Frustrating spins 3/2 on a pair of butterflies sharing a body site

All 7 sites have spin s = 3/2. H = Σ J Sᵢ·Sⱼ over 10 bonds:
J = 1 on 1–2, 1–4, 1–5, 2–3, 3–6, 3–7
J = x on 2–4, 2–5, 2–6, 2–7
As x rises from 0, bound the first point x* at which the ground state's total spin changes.

Bounds are rounded outwards (lower ones down, upper ones up), and the intercepts and slopes of the states' lines are rounded up. Percentages come from the printed bounds.

Write H = A + xB. For x ≤ 0, Lieb–Mattis applies to the sublattices {1,3} and {2,4,5,6,7}, of spins 2×3/2 = 3 and 5×3/2 = 15/2, so S = 9/2. Let E be the lowest energy with S = 9/2, and F that of the other 10 sectors. Certified diagonalization (0.1 s) gives, at x = 0:
S | multiplets | energy ≥ | slope ⟨B⟩ ≤
1/2 | 210 | −13.711 | 1.468
3/2 | 364 | −14.440 | 3.339
5/2 | 426 | −15.106 | 5.121
7/2 | 400 | −15.730 | 6.873
9/2 | 315 | −16.320 | 8.608
11/2 | 210 | −12.854 | 8.548
13/2 | 119 | −8.869 | 8.425
15/2 | 56 | −4.260 | 8.314
The 3 sectors left out have energy ≥ 0.963.

Split B into solvable pieces, with S(…) summing spins:
  S₂·S(4,5,6,7) ≥ −(3/2)×(6 + 1) = −10.5
So B ≥ −10.5. By Weyl, F ≥ −15.73 − 10.5x while E's state at x = 0 gives E ≤ −16.319 + 8.608x, so x* ≥ 0.589/19.108 ≥ 0.0308.

E and F are concave, so they lie above their chords and below their states' lines ⟨A⟩ + x⟨B⟩. The spin holds while one of E's lines is under F's chords, and has changed once one of F's lines is under E's chords. A coarse scan first finds the spin changed at x = 0.5, so start there.
x = 0.5: E ≥ −12.173 with line −15.804 + 7.264x, and F ≥ −13.683 (S = 3/2) with line −10.591 − 6.183x.
  −16.319 + 8.608x minus F's chord is −0.589 at 0 and 1.668 at 0.5, so x* ≥ 0.5×0.589/2.257 ≥ 0.13.
  −10.591 − 6.183x minus E's chord is 5.729 at 0 and −1.5095 at 0.5, so x* ≤ 0.5×5.729/7.2385 ≤ 0.40.
x = 0.3: E ≥ −13.77 with line −16.269 + 8.334x, and F ≥ −13.7 (S = 7/2) with line −15.685 + 6.622x.
  [0, 0.3] is safe: at worst, at 0.3, −13.768 < −13.700.
  −16.269 + 8.334x minus F's chord is −0.0688 at 0.3 and 1.581 at 0.5, so x* ≥ 0.3 + 0.2×0.0688/1.6498 ≥ 0.308.
  −15.685 + 6.622x minus E's chord is 0.0716 at 0.3 and −0.201 at 0.5, so x* ≤ 0.3 + 0.2×0.0716/0.2726 ≤ 0.353.
x = 0.37: E ≥ −13.192 with line −16.213 + 8.169x, and F ≥ −13.354 (S = 7/2) with line −13.644 + 0.789x.
  −16.269 + 8.334x minus F's chord is −0.0688 at 0.3 and 0.16858 at 0.37, so x* ≥ 0.3 + 0.07×0.0688/0.23738 ≥ 0.320.
  −15.685 + 6.622x minus E's chord is 0.0716 at 0.3 and −0.04286 at 0.37, so x* ≤ 0.3 + 0.07×0.0716/0.11446 ≤ 0.344.
x = 0.33: E ≥ −13.5201 with line −16.2504 + 8.2737x, and F ≥ −13.5012 (S = 7/2) with line −15.6698 + 6.5717x.
  [0.3, 0.33] is safe: at worst, at 0.33, −13.520 < −13.502.
  −16.2504 + 8.2737x minus F's chord is −0.018879 at 0.33 and 0.164869 at 0.37, so x* ≥ 0.33 + 0.04×0.018879/0.183748 ≥ 0.3341.
  −15.6698 + 6.5717x minus E's chord is 0.018961 at 0.33 and −0.046271 at 0.37, so x* ≤ 0.33 + 0.04×0.018961/0.065232 ≤ 0.3417.
x = 0.345: E ≥ −13.3963 with line −16.2384 + 8.2384x, and F ≥ −13.413 (S = 5/2) with line −14.8749 + 4.2379x.
  −16.2504 + 8.2737x minus F's chord is −0.018879 at 0.33 and 0.0170265 at 0.345, so x* ≥ 0.33 + 0.015×0.018879/0.0359055 ≥ 0.3378.
  −14.8749 + 4.2379x minus E's chord is 0.043707 at 0.33 and −0.0165245 at 0.345, so x* ≤ 0.33 + 0.015×0.043707/0.0602315 ≤ 0.3409.
x = 0.34: E ≥ −13.4375 with line −16.2426 + 8.2506x, and F ≥ −13.4356 (S = 7/2) with line −15.6633 + 6.5525x.
  [0.33, 0.34] is safe: at worst, at 0.34, −13.437 < −13.436.
  −16.2426 + 8.2506x minus F's chord is −0.001796 at 0.34 and 0.016857 at 0.345, so x* ≥ 0.34 + 0.005×0.001796/0.018653 ≥ 0.3404.

So 0.3404 ≤ x* ≤ 0.3409. The width is 0.15% of the lower end, and Weyl's bound reached 9.0% of that end. To first order in x, S = 7/2 would cross at (−15.73 + 16.32)/(8.608 − 6.873) ≈ 0.340. Classical spins start to cant near 0.333. Further diagonalization finds a ground state with S = 5/2 at x = 0.342; S = 3/2 at x = 0.5, 1, 1.5, 2, 3, 5 and 10.